A conformal image of the disc, of degree 13 and with twofold symmetry

The region is the image of |z| < 1 under f = z + z³/3 + 2z⁵/15 + 2z⁷/21 + 2z⁹/27 + 2z¹¹/33 + z¹³/39. Bound the lowest eigenvalue λ of the continuum −∇² with a hard wall.

Bounds are rounded outwards (lower ones down, upper ones up). Gaps and percentages come from the printed bounds.

Here f′ = 1 + z² + 2z⁴/3 + 2z⁶/3 + 2z⁸/3 + 2z¹⁰/3 + z¹²/3. As (1 − z²)f′ = 1 − z⁴/3 − z¹²/3 − z¹⁴/3 has a positive real part, f is close-to-convex and so one-to-one (Kaplan). Pulled back to the disc, with z = r exp(iθ), the problem is −∇²ψ = λ|f′|²ψ. The area is π(1 + 1/3 + 4/45 + 4/63 + 4/81 + 4/99 + 1/117) ≤ 1.58405π, so with j = 2.4048255…, Faber–Krahn gives λ ≥ j²/1.58405 ≥ 3.650. The trial state 1 − r² gives λ ≤ 1/(1/6 + 1/60 + 2/945 + 1/1134 + 2/4455 + 1/3861 + 1/24570) ≤ 5.346. The torsion function solves −∇²w₁ = |f′|² term by term:

source | term of w₁ | ∫source×w₁/π
1 | (1 − r²)/4 | 0.153750
r⁴ | (1 − r⁶)/36 | 0.027546
4r⁸/9 | (1 − r¹⁰)/225 | 0.005090
4r¹²/9 | (1 − r¹⁴)/441 | 0.002794
4r¹⁶/9 | (1 − r¹⁸)/729 | 0.001768
4r²⁰/9 | (1 − r²²)/1089 | 0.001221
r²⁴/9 | (1 − r²⁶)/6084 | 0.000224
2r² × cos 2θ | (r² − r⁴)/6 × cos 2θ | 0.020503
4r⁶/3 × cos 2θ | (r² − r⁸)/45 × cos 2θ | 0.005776
8r¹⁰/9 × cos 2θ | 2(r² − r¹²)/315 × cos 2θ | 0.002136
8r¹⁴/9 × cos 2θ | 2(r² − r¹⁶)/567 × cos 2θ | 0.001362
8r¹⁸/9 × cos 2θ | 2(r² − r²⁰)/891 × cos 2θ | 0.000946
4r²²/9 × cos 2θ | (r² − r²⁴)/1287 × cos 2θ | 0.000348
4r⁴/3 × cos 4θ | (r⁴ − r⁶)/15 × cos 4θ | 0.002910
4r⁸/3 × cos 4θ | (r⁴ − r¹⁰)/63 × cos 4θ | 0.001631
8r¹²/9 × cos 4θ | 2(r⁴ − r¹⁴)/405 × cos 4θ | 0.000698
8r¹⁶/9 × cos 4θ | 2(r⁴ − r¹⁸)/693 × cos 4θ | 0.000487
4r²⁰/9 × cos 4θ | (r⁴ − r²²)/1053 × cos 4θ | 0.000180
4r⁶/3 × cos 6θ | (r⁶ − r⁸)/21 × cos 6θ | 0.001138
4r¹⁰/3 × cos 6θ | (r⁶ − r¹²)/81 × cos 6θ | 0.000728
8r¹⁴/9 × cos 6θ | 2(r⁶ − r¹⁶)/495 × cos 6θ | 0.000337
4r¹⁸/9 × cos 6θ | (r⁶ − r²⁰)/819 × cos 6θ | 0.000124
4r⁸/3 × cos 8θ | (r⁸ − r¹⁰)/27 × cos 8θ | 0.000507
4r¹²/3 × cos 8θ | (r⁸ − r¹⁴)/99 × cos 8θ | 0.000351
4r¹⁶/9 × cos 8θ | (r⁸ − r¹⁸)/585 × cos 8θ | 0.000086
4r¹⁰/3 × cos 10θ | (r¹⁰ − r¹²)/33 × cos 10θ | 0.000209
2r¹⁴/3 × cos 10θ | (r¹⁰ − r¹⁶)/234 × cos 10θ | 0.000076
2r¹²/3 × cos 12θ | (r¹² − r¹⁴)/78 × cos 12θ | 0.000023

The last column adds up to m₁ ≤ 0.23295. The disc with the same torsional rigidity πm₁ has a lower level (Kohler-Jobin), so λ ≥ j²/√(8m₁) ≥ 4.2363. Iterate −∇²wₙ₊₁ = |f′|²wₙ exactly, with mₙ = ∫|f′|²wₙ/π and m₀ = area/π. Then wₙ has the energy m₂ₙ₋₁/m₂ₙ, an upper bound, and the variance m₂ₙ₋₂/m₂ₙ − (m₂ₙ₋₁/m₂ₙ)². From below, Payne–Rayner's (∫ψ)² ≥ (4π/λ)∫ψ² gives λ²ⁿ⁺¹ ≥ 4/m₂ₙ, and Temple can use λ₂ ≥ 7.3, twice Faber–Krahn's bound (Krahn–Szegő).

n | m₂ₙ₋₁ | m₂ₙ | variance | Payne–Rayner | Temple | upper | Temple's gap/upper | time so far
1 | 0.232949 | 0.0454147 | 8.569 | 4.4492 | 1.181 | 5.130 | 77% | 8 ms
2 | 0.00917328 | 0.00186891 | 0.21 | 4.6354 | 4.821 | 4.909 | 1.8% | 60 ms
3 | 0.000381816 | 7.80834×10⁻⁵ | 0.024 | 4.7074 | 4.879 | 4.8899 | 0.22% | 0.2 s

The best mixtures of the first two, three and four iterates put λ in [4.841, 4.896], [4.8852, 4.8869] and [4.886765, 4.886772]. Against the last upper bound, Faber–Krahn is 25% too low, and Kohler-Jobin 13%.